Band minimum with Rashba spin–orbit coupling and a Zeeman term, in an oblique lattice with plane group p2

A spin-½ particle in the infinite plane has H = p² + 0.6 p₁σy − 0.6 p₂σx + 0.1 σz + V, where p₁ and p₂ are the components of −i∇ along ∇x and across it (on the side of ∇y), and

V = −0.3 C₁ + 0.3 C₂ − 0.2 C₃
C₁ = cos x
C₂ = cos y
C₃ = cos(x − y)

The coordinates are the phases bᵢ·r of the cell's reciprocal basis, so ∇² = ∂x² + 0.5∂x∂y + 2∂y², with energies in units of ħ²b₁²/2m. Reciprocal vectors G = (h, j) have integer entries, and |G|² = h² + 0.5hj + 2j². Bound its least energy E₁ over all Bloch vectors. Γ is the point k = 0.

Bounds are rounded outwards (lower ones down, upper ones up), and squared distances are rounded up. Percentages come from the printed numbers.

Term by term V ≥ −(0.3×1 + 0.3×1 + 0.2×1) = −0.8, and subdividing the cell proves V ≥ v = −0.426. First bound E₀, the least energy of p² + V, whose eigenfunction is positive and so fully symmetric.

function | t = p² | mean square
f₁ = 1 | 0 | 1
f₂ = cos x | 1 | 1/2
f₃ = cos y | 2 | 1/2
f₄ = cos(x − y) | 2.5 | 1/2
f₅ = cos(x + y) | 3.5 | 1/2
f₆ = cos 2x | 4 | 1/2
f₇ = cos(2x − y) | 5 | 1/2

C₁f₁ = f₂
C₂f₁ = f₃
C₃f₁ = f₄
Vf₁ = −0.3 f₂ + 0.3 f₃ − 0.2 f₄
C₁f₂ = (1/2) f₁ + (1/2) f₆
C₂f₂ = (1/2) f₄ + (1/2) f₅
C₃f₂ = (1/2) f₃ + (1/2) f₇
Vf₂ = −0.15 f₁ − 0.1 f₃ + 0.15 f₄ + 0.15 f₅ − 0.15 f₆ − 0.1 f₇

Orthogonal to f₁ and f₂, p² + V ≥ t + v ≥ 2 − 0.426 = 1.574. So E = −0.072 is a lower bound if the Schur complement of p² + V − E on f₁ and f₂ is nonnegative. Each other function lowers that by at most the product of its couplings over t + v − E, which leaves [[a, b], [b, c]], with
a = 0.072 − 0.045/1.646 − 0.02/2.146 ≥ 0.0353
c = 0.536 − 0.005/1.646 − 0.01125/2.146 − 0.01125/3.146 − 0.01125/3.646 − 0.005/4.646 ≥ 0.5199
|b| = |−0.15 + 0.015/1.646 + 0.015/2.146| ≤ 0.1339
As a > 0 and ac ≥ b², E₀ ≥ −0.072. From above, f₁ + u f₂ has energy (−0.3 u + 0.5 u²)/(1 + 0.5 u²), and u = 0.29 gives E₀ ≤ −0.043. More functions give −0.0650 ≤ E₀ ≤ −0.0649.

Without V the least energy is min [p² − √(0.36 p² + 0.01)] = −53/450, so E₁ ≥ −0.544. Multiplying the minimizing spinor plane wave by that eigenfunction gives E₁ ≤ E₀ − 53/450 ≤ −0.182. Completing squares, H = (p₁ + 0.3σy)² + (p₂ − 0.3σx)² − 0.18 + 0.1σz + V. A gauge field, even a matrix one, can't bring the kinetic energy below that of the spinor's modulus, so this diamagnetic inequality gives E₁ ≥ E₀ − 0.18 − 0.1 ≥ −0.345. Or give a share s of p² to the spin terms and the rest to V, and add the two parts' least energies. These rows include the best of s = 0.1, 0.2, …, 0.9:

s | spin part ≥ | lattice part ≥ | E₁ ≥
0.4 | −0.237 | −0.098 | −0.335
0.6 | −0.167 | −0.128 | −0.295
0.8 | −0.135 | −0.186 | −0.321

V's symmetries, with the spin turned to match, leave 1/2 of the zone, a polygon with corners (4/31, −16/31), (−4/31, 16/31), (19/31, −14/31), (12/31, 14/31) and (12/31, −17/31). Keep 78 spinor waves, and use H ≥ p² − 0.6 |p| − 0.526 on the rest, with |p| ≥ |G| − max |k|, in a Schur complement at energy 0.7, to get a lower matrix. Cut the domain into cells, and let μ be the lower matrix's least eigenvalue at k, which is at most the lowest band there. For any point c, μ − |k − c|² is concave in k, so its least value at the corners bounds the whole cell. With rounded entries, eight triangles give E₁ ≥ −0.275:

corners | μ there | c | squared distance to c | least difference
(0, 0), (−4/31, 16/31), (6/31, 7/31) | −0.181, −0.041, −0.183 | (−0.05, 0.19) | 0.070, 0.207, 0.067 | −0.251
(4/31, −16/31), (0, 0), (8/31, −1/31) | −0.041, −0.181, −0.194 | (0.16, −0.19) | 0.219, 0.083, 0.068 | −0.264
(4/31, −16/31), (19/31, −14/31), (8/31, −1/31) | −0.041, −0.020, −0.194 | (0.21, −0.2) | 0.220, 0.239, 0.063 | −0.261
(4/31, −16/31), (19/31, −14/31), (12/31, −17/31) | −0.041, −0.020, −0.020 | (0.35, −0.49) | 0.054, 0.078, 0.008 | −0.098
(6/31, 7/31), (−4/31, 16/31), (12/31, 14/31) | −0.183, −0.041, −0.020 | (0.13, 0.28) | 0.009, 0.149, 0.148 | −0.192
(8/31, −1/31), (0, 0), (12/31, 14/31) | −0.194, −0.181, −0.020 | (0.16, 0.16) | 0.075, 0.090, 0.255 | −0.275
(8/31, −1/31), (1/2, 0), (12/31, 14/31) | −0.194, −0.175, −0.020 | (0.3, 0.13) | 0.058, 0.061, 0.229 | −0.252
(8/31, −1/31), (19/31, −14/31), (1/2, 0) | −0.194, −0.020, −0.175 | (0.4, −0.14) | 0.036, 0.207, 0.057 | −0.232

Ritz's value at about (0.136, 0.138), found by the bisection below, gives E₁ ≤ −0.195805. The slack is the distance to the best upper bound, as a share of E₀ − E₁ ≈ 0.131. Now bisect the worst cell repeatedly, each half keeping its parent's bound if that is better. Here the corner values and distances aren't rounded.

method | E₁ ≥ | slack | time
diamagnetic | −0.345 | 114% | –
sharing, s = 0.6 | −0.295 | 76% | –
three triangles | −0.569 | 285% | 20 ms
eight triangles | −0.272 | 58% | 78 ms
30 triangles | −0.211 | 12% | 0.3 s
120 triangles | −0.19676 | 0.73% | 1.3 s
500 triangles | −0.195806 | 0.00076% | 5.5 s

So −0.195806 ≤ E₁ ≤ −0.195805. At Γ the band is at least −0.181, so the minimum isn't there. The spin terms gain between 1.11 and 1.12 times what they do without V. At other couplings:

spin–orbit terms times | E₀ − E₁ | without V | a near-best k
0.5 | [0.103, 0.104] | 0.100 | (0, 0)
1 | [0.130, 0.131] | 0.118 | (0.14, 0.14)
1.5 | [0.263, 0.264] | 0.215 | (0.44, 0.20)